Branching on symmetry in a 2-RDM bound: 8 electrons in 6 orbitals of the molecule N=C(O)C=O with its C2–O3 bond stretched to 1.55 Å

The molecule C₂H₃NO₂ (SMILES N=C(O)C=O, with its heavy atoms numbered from the left), with its C2–O3 bond stretched from 1.33 to 1.55 Å. Bond lengths in Å: N–C2 1.26. We keep 8 electrons in 6 atom-centred combinations of RHF/6-31G orbitals, and freeze the other 30. They are 1 = sp(N), 2 = p(N), 3 = p(C2), 4 = p(O3), 5 = sp(C2→O3), 6 = sp(O3→C2).

H = Σ h_pq E_pq + ½ Σ (pq|rs)(E_pq E_rs − δ_qr E_ps), where E_pq = a_p†a_q + b_p†b_q, and a and b annihilate up and down electrons. Our bounds are for this finite model, defined by these rounded integrals, with h_pq = h_qp, (pq|rs) = (qp|rs) = (rs|pq) and all others zero. Repulsion integrals under 2 were replaced by their mean field. All energies are in millihartree.
h11 = −3158, h22 = −3002, h33 = −2917, h44 = −3353, h55 = −3236, h66 = −3728, h15 = −32, h16 = −5, h23 = −103, h24 = −13, h34 = −61, h56 = −349
(11|11) = 765, (11|22) = 633, (11|33) = 317, (11|44) = 207, (11|55) = 320, (11|66) = 227, (22|22) = 710, (22|33) = 352, (22|44) = 206, (22|55) = 339, (22|66) = 227, (33|33) = 633, (33|44) = 307, (33|55) = 605, (33|66) = 353, (44|44) = 779, (44|55) = 385, (44|66) = 747, (55|55) = 768, (55|66) = 475, (66|66) = 940
(12|12) = 73, (13|13) = 3, (15|15) = 4, (23|23) = 6, (25|25) = 2, (34|34) = 2, (35|35) = 58, (45|45) = 3, (46|46) = 61, (56|56) = 13
(11|15) = −8, (11|16) = 12, (11|23) = −19, (11|24) = 5, (11|34) = −3, (11|56) = −4, (22|16) = 7, (22|23) = −17, (22|24) = 5, (22|34) = −5, (22|56) = −6, (33|15) = −7, (33|16) = −2, (33|23) = −12, (33|34) = −7, (33|56) = 2, (44|15) = −9, (44|16) = 3, (44|23) = −5, (44|24) = 5, (44|34) = −8, (44|56) = −10, (55|15) = −18, (55|23) = −17, (55|24) = 2, (55|56) = 18, (66|15) = −13, (66|16) = 4, (66|23) = −7, (66|24) = 5, (66|34) = −4, (66|56) = −4
(12|13) = −6, (12|35) = 6, (12|46) = 2, (13|35) = −5, (15|56) = −2, (25|35) = −5, (34|56) = 4, (35|36) = 3, (35|45) = 7, (35|46) = 12, (36|45) = 2, (36|46) = 3, (45|46) = 2

We want a narrow window on the energy E of the lowest singlet. Does symmetry help more than further positivity conditions? The variational 2-RDM (two-electron reduced density matrix) lower bound, or bootstrap, is a semidefinite program. Its unknowns are the one- and two-body moments (expectation values), and it minimizes ⟨H⟩ under conditions that the true state meets. The moments that it finds, the minimizer, need not be those of any state. They can be taken real, and averaged over spin rotations and the changes of orbitals' signs that leave H unchanged. We start with the sum rules ⟨N⟩ = 8, ⟨E_pq N⟩ = 8⟨E_pq⟩ and ⟨S²⟩ = 0, and with ⟨O†O⟩ ≥ 0 for every O that removes two electrons (the P condition), adds two (Q) or moves one (G). Our plan from the start is to branch on a symmetry. In the first step we compare that with some cheap conditions, and then we set a target for the gap. At each later step we try further conditions, going on to larger ones, up to a limit, if none gains much. We shortlist them by their results, and from that list keep the cheapest that meets the target, or else the cheapest that gains at least two thirds as much as the best.

For orbital 1, say, α1 = a1†a1, β1 = b1†b1, α1′ = 1 − α1, n1 = E11, m1 = 2 − n1, q1 = n1 − 1, S1 is its spin, and z1 and s1 project on zero and single occupation. A configuration lists the number of electrons in each orbital. The upper bound comes from a trial state, here the lowest singlet eigenvector, at −15967.956. Its main configurations, with their weights rounded down, are 211211 35.3%, 211202 19.8%, 220211 10.3%, 211220 5.8%, 202211 5.7%, 220202 5.0%. Numbers are computed in floating point unless they are called proved. Proved bounds are rounded outwards. Unproved energies and gains can be off by 1 in their last digit, as we round them so that they add up. Working uses the printed numbers, an expectation value given without working uses the unrounded moments, and a 0 may be a small number rounded.

Step 1. P, Q and G give −15970.027, which leaves a gap of 2.071. We show a few of the moments, rounded, in units of 10⁻⁴. We mostly pick ones that differ a lot from the trial state's, or that a test below depends on.
moment | meaning | trial state | minimizer
q5 | excess electrons in sp(C2→O3) | −2152 | −2121
s5 | sp(C2→O3) singly occupied | 5678 | 5717
S2·S5 | spin correlation of p(N) and sp(C2→O3) | −149 | −294
S2·S6 | spin correlation of p(N) and sp(O3→C2) | 134 | 276
S3·S6 | spin correlation of p(C2) and sp(O3→C2) | −155 | −299
E51 | an electron from sp(N) to sp(C2→O3) | 2181 | 2192
E64² | a pair from p(O3) to sp(O3→C2) | −88 | −140
Against the trial state, the minimizer changes the terms of H that move no electrons by −3.80. Among the others, it saves most on moving a pair from p(O3) to sp(O3→C2) (−0.32), then an electron from sp(N) to sp(C2→O3) (−0.21), then an electron from sp(N) to sp(O3→C2) (−0.11).

To find the numbered tests, we scan thousands of simple inequalities at the minimizer, and pick a few that it breaks, favouring short ones with a large estimated gain. For contrast, we sometimes add one that it meets.

(1) X = q5 + q6, the electrons in sp(C2→O3) and sp(O3→C2) less 2, takes integer values, so X² ≥ X.
⟨X⟩ = ⟨q5 + q6⟩ = −2121 + 2570 = 449
⟨X²⟩ = ⟨2 − s5 − s6 + 2 q5q6⟩ = 20000 − 5717 − 5652 + 2(−4101) = 429
⟨½X(X − 1)⟩ = ½(429) − ½(449) = −10, which is impossible. The trial state gives 5.3.

Erdahl's T1 condition is ⟨O†O + OO†⟩ ≥ 0 for any sum O of products of three annihilators. The three-body terms cancel. T2 is like T1, but for products of a creator followed by two annihilators. T2′ extends T2 by letting each of its two squares add its own single annihilators, on any of the same orbitals, to O. Braces limit O to some orbitals. Three sets in braces give the orbitals for each of O's three factors. We can ask that a few orbitals have a positive reduced density matrix, with only the electron numbers and spins that the other orbitals can complete. Its higher moments are new unknowns, shared with any other condition on those orbitals.
A condition's cost is its number of Lagrange multipliers: one for an equation or inequality, and r(r + 1)/2 for each spin block with r rows, which makes 2034 for P, Q and G. Its least eigenvalue is that of its matrix at the current minimizer, in the moments' units, with a row for each distinct product of operators. Its gain is the rise in the bound when we add it and solve again. A density matrix has a row for each allowed state. Higher moments are chosen to make the least eigenvalue as large as possible, even where kept conditions share them.
To search for good orbitals for a type of condition, we estimate the gains of many choices, solve with up to three of the most promising, and list the best. Other candidates may just take the orbitals of a numbered test. In all we solve with 11 conditions, and list 6.
condition | cost | least eigenvalue | gain
density matrix of {5,6} | 15 | −1.2 | 0.104
(1) for every choice of orbitals | 15 | – | 0.104
T2 on {2,3,4}†{6}{1,5,6} | 141 | −23 | 0.675
T2′ on {2,3,4}†{5}{6} | 142 | −8.5 | 0.069
T1 on {1,2,3,4} | 220 | −8.3 | 0.082
density matrix of {3,4,5,6} | 507 | −1.2 | 1.052

Now consider symmetry. Every term of H changes the number of electrons in {1,5,6} by an even amount, so an eigenstate can be taken to have a definite parity there, which is that of the number of singly occupied orbitals.
{1,5,6} is even in the trial state, which requires four inequalities. The minimizer does worst on s1 − s5 + s6 ≥ 0, with ⟨s1 − s5 + s6⟩ = 434 − 5717 + 5652 = 369, which passes this test.

We can add the density matrix of such a set with both parities, or branch: solve once with only its even states and once with only its odd ones, and take the lower of the two bounds.
orbitals | both parities | even | odd | gain
{1,5,6} | −15969.828 | −15969.694 | −15637.694 | 0.333
As planned, we branch on {1,5,6}, which gains less than the best of the conditions above, even though we put a low cap on their cost. The density matrix with both parities already gives 0.199 of that gain. Adding all of T1 instead would gain 1.025 at a cost of 2695. The odd branch is already above the trial state, so only the even one needs more work, and its gap is 1.738. We set a target of 0.2. From now on, a density matrix keeps only the states that can occur in that branch.

Step 2.
moment | meaning | trial state | minimizer
S2·S5 | spin correlation of p(N) and sp(C2→O3) | −149 | −256
S2·S6 | spin correlation of p(N) and sp(O3→C2) | 134 | 245
S3·S5 | spin correlation of p(C2) and sp(C2→O3) | 151 | 262
E51 | an electron from sp(N) to sp(C2→O3) | 2181 | 2194
E53² | a pair from p(C2) to sp(C2→O3) | −56 | −104

The negative eigenvalues of the whole T1 matrix, over spin orbitals, add up to −249 in those units, with most weight on products of the orbitals 356 (14%), 235 (12%), 256 (11%) and 236 (10%). Those of T2 add up to −2013, led by 3†56 (4%), 2†56 (4%), 6†23 (4%) and 5†23 (3%).

Doublet or quartet limits O to that spin.
We solve with 9 conditions, and list 5.
condition | cost | least eigenvalue | gain
doublet T2 on {2,3}†{1,6}{5,6} | 105 | −18 | 0.445
quartet T1 | 210 | 2.4 | 0.000
density matrix of {3,4,5,6} | 364 | −1.6 | 0.877
T2′ on {2,3,6}†{6}{1,2,5} | 451 | −15 | 0.381
T2 on {2,3,6}†{6}{1,2,3,5,6} | 456 | −19 | 0.523
We keep the density matrix of {3,4,5,6}, and the gap falls to 0.861.

Step 3. The unit is now 10⁻⁵.
moment | meaning | trial state | minimizer
s3 | p(C2) singly occupied | 66175 | 66448
S2·S5 | spin correlation of p(N) and sp(C2→O3) | −1487 | −1799
S3·S6 | spin correlation of p(C2) and sp(O3→C2) | −1545 | −1853
E51 | an electron from sp(N) to sp(C2→O3) | 21811 | 22124
E32m2 | an electron from p(N) to p(C2), times holes in p(N) | 36073 | 35940

The negative eigenvalues of T1 add up to −951, led by 233 (14%), 223 (11%), 556 (8%) and 235 (6%). Those of T2 add up to −7590, led by 3†56 (6%), 6†23 (5%), 5†23 (4%) and 2†23 (4%).

(2) An odd number of electrons in sp(N), p(O3), sp(C2→O3) and sp(O3→C2) leaves a net spin. With Y = m1 + m4 − q5 − q6 − 1 and T = S1 + S4 + S5 + S6, Y + 2Tz is odd, so its square is at least 1, and averaging over rotations gives 3Y² + 4T² ≥ 3.
⟨Y²⟩ = ⟨3 − m1 − m4 + 2 q5 + 2 q6 + 2 z1 + 2 z4 − s5 − s6 + 2 m1m4 − 2 m1q5 − 2 m1q6 − 2 m4q5 − 2 m4q6 + 2 q5q6⟩ = 92134
⟨T²⟩ = ⟨¾ s1 + ¾ s4 + ¾ s5 + ¾ s6 + 2 S1·S4 + 2 S1·S5 + 2 S1·S6 + 2 S4·S5 + 2 S4·S6 + 2 S5·S6⟩ = 5905
⟨3Y² + 4T² − 3⟩ = 3(92134) + 4(5905) − 300000 = 22, so it holds. The trial state gives 741.

(3) This tests the amplitude for moving an electron from p(N) to p(C2) with the T1 operators u = a2b2a3, v = a2a3b3, w = a2a3b4 and x = a1b1a2, writing (u,v) for ⟨u†v + vu†⟩.
(u,u) = ⟨α2β2α3 + α2′β2′α3′⟩ = ⟨½ − ½ s2 + ½ q2q3⟩ = 1657
(v,v) = ⟨α2α3β3 + α2′α3′β3′⟩ = ⟨½ − ½ s3 + ½ q2q3⟩ = 2295
(w,w) = ⟨α2α3β4 + α2′α3′β4′⟩ = ⟨¼ + ¼ q2 + ¼ q3 + ¼ q2q3 − ¼ q2m4 − ¼ q3m4 + ⅓ S2·S3 − ⅓ S2·S4 − ⅓ S3·S4⟩ = 3926
(x,x) = ⟨α1β1α2 + α1′β1′α2′⟩ = ⟨½ − ½ m1 + ½ q2 + z1 − ½ m1q2⟩ = 52647
(u,v) = ⟨b3†b2 − b3†b2α2 − b3†b2α3⟩ = ⟨−½ E32n3 + ½ E32m2⟩ = −1899
(u,w) = ⟨b2†b4 − b2†b4α2 − b2†b4α3⟩ = ⟨⅙ E24 − ½ E24n2 − ⅓ E24q3 − ⅙ E34E23⟩ = 234
(u,x) = ⟨−a3†b2†b1a1⟩ = ⟨−½ E21E31⟩ = −1663
(v,w) = ⟨−b3†b4 + b3†b4α2 + b3†b4α3⟩ = ⟨−⅙ E34 + ½ E34n3 + ⅓ E34q2 + ⅙ E24E32⟩ = 201
(v,x) = ⟨a3†b3†b1a1⟩ = ⟨½ E31²⟩ = −1243
(w,x) = ⟨a3†b4†b1a1⟩ = ⟨½ E31E41⟩ = 331
For O = 18u + 15v − 2w + x, (O,O) = 324(1657) + 225(2295) + 4(3926) + 52647 + 540(−1899) − 72(234) + 36(−1663) − 60(201) + 30(−1243) − 4(331) = −31256, which is impossible. The trial state gives 19644. Mixing in 31256/50900 ≈ 61% of the trial state would repair it, so alone it can close at most that much of the gap.

We solve with 10 conditions, and list 7.
condition | cost | least eigenvalue | gain
(3) alone | 1 | – | 0.042
(2) alone | 1 | – | 0.000
doublet T2 on {1,5,6}†{2,3}{2,3} | 78 | −53 | 0.025
quartet T1 | 210 | 13 | 0.000
density matrix of {1,2,3,5} | 364 | −8.8 | 0.597
T2′ on {1,4,5,6}†{2}{3,4} | 442 | −23 | 0.022
T2 on {2,3,6}†{6}{1,2,3,5,6} | 456 | −51 | 0.047
The last addition has cut the gain of T2 on {2,3,6}†{6}{1,2,3,5,6} from 0.523 to 0.047. We keep the density matrix of {1,2,3,5}, and the gap falls to 0.264.

Step 4. The unit is now 10⁻⁴.
moment | meaning | trial state | minimizer
S2·S5 | spin correlation of p(N) and sp(C2→O3) | −149 | −152
S2·S6 | spin correlation of p(N) and sp(O3→C2) | 134 | 130
S3·S4 | spin correlation of p(C2) and p(O3) | −226 | −230
E34 | an electron from p(O3) to p(C2) | 2700 | 2706
E53² | a pair from p(C2) to sp(C2→O3) | −56 | −74
Against the trial state, the minimizer changes the terms of H that move no electrons by −0.266. Among the others, it saves most on moving an electron from p(O3) to p(C2) (−0.115), then a pair from p(C2) to sp(C2→O3) (−0.100), then a pair from p(O3) to sp(O3→C2) (−0.061).

The negative eigenvalues of T1 add up to −63, led by 223 (16%), 356 (11%), 556 (10%) and 233 (8%). Those of T2 add up to −425, led by 2†56 (9%), 3†56 (5%), 6†23 (5%) and 5†23 (4%).

We solve with 7 conditions, and list 4.
condition | cost | least eigenvalue | gain
quartet T1 on {1,2,3,4,5} | 55 | 6.4 | 0.000
density matrix of {2,3,4,5} | 159 | −1.2 | 0.105
T2 on {2,3,4}†{2,3}{2,4} | 276 | −0.69 | 0.001
T2 on {2,3,6}†{6}{1,2,3,5,6} | 456 | −3.0 | 0.020
We keep the density matrix of {2,3,4,5}, and the gap falls to 0.159.

That meets the target. Without branching, the same additions and the density matrix of {1,5,6} with both parities would leave 0.227. For comparison, the even branch would leave 0.961 with all of T1 at a cost of 2695, or 0.048 with all of T2′ at a cost of 30201.

For the conditions that we kept, the Lagrange multipliers write H as a constant plus terms with nonnegative expectation values (a sum-of-squares certificate, too long to print). Rounding them and the trial state, checking in exact arithmetic and rounding the result outwards proves that the odd branch is at least −15637.695, and that −15968.116 ≤ E ≤ −15967.956.
Evaluating the certificate in the trial state shows where the remaining gap is, rounded so as to add up: 0.040 in P, 0.017 in Q, 0.076 in G, 0.005 in the density matrix of {1,5,6}, 0.008 in the density matrix of {3,4,5,6}, 0.011 in the density matrix of {1,2,3,5} and 0.002 in the density matrix of {2,3,4,5}.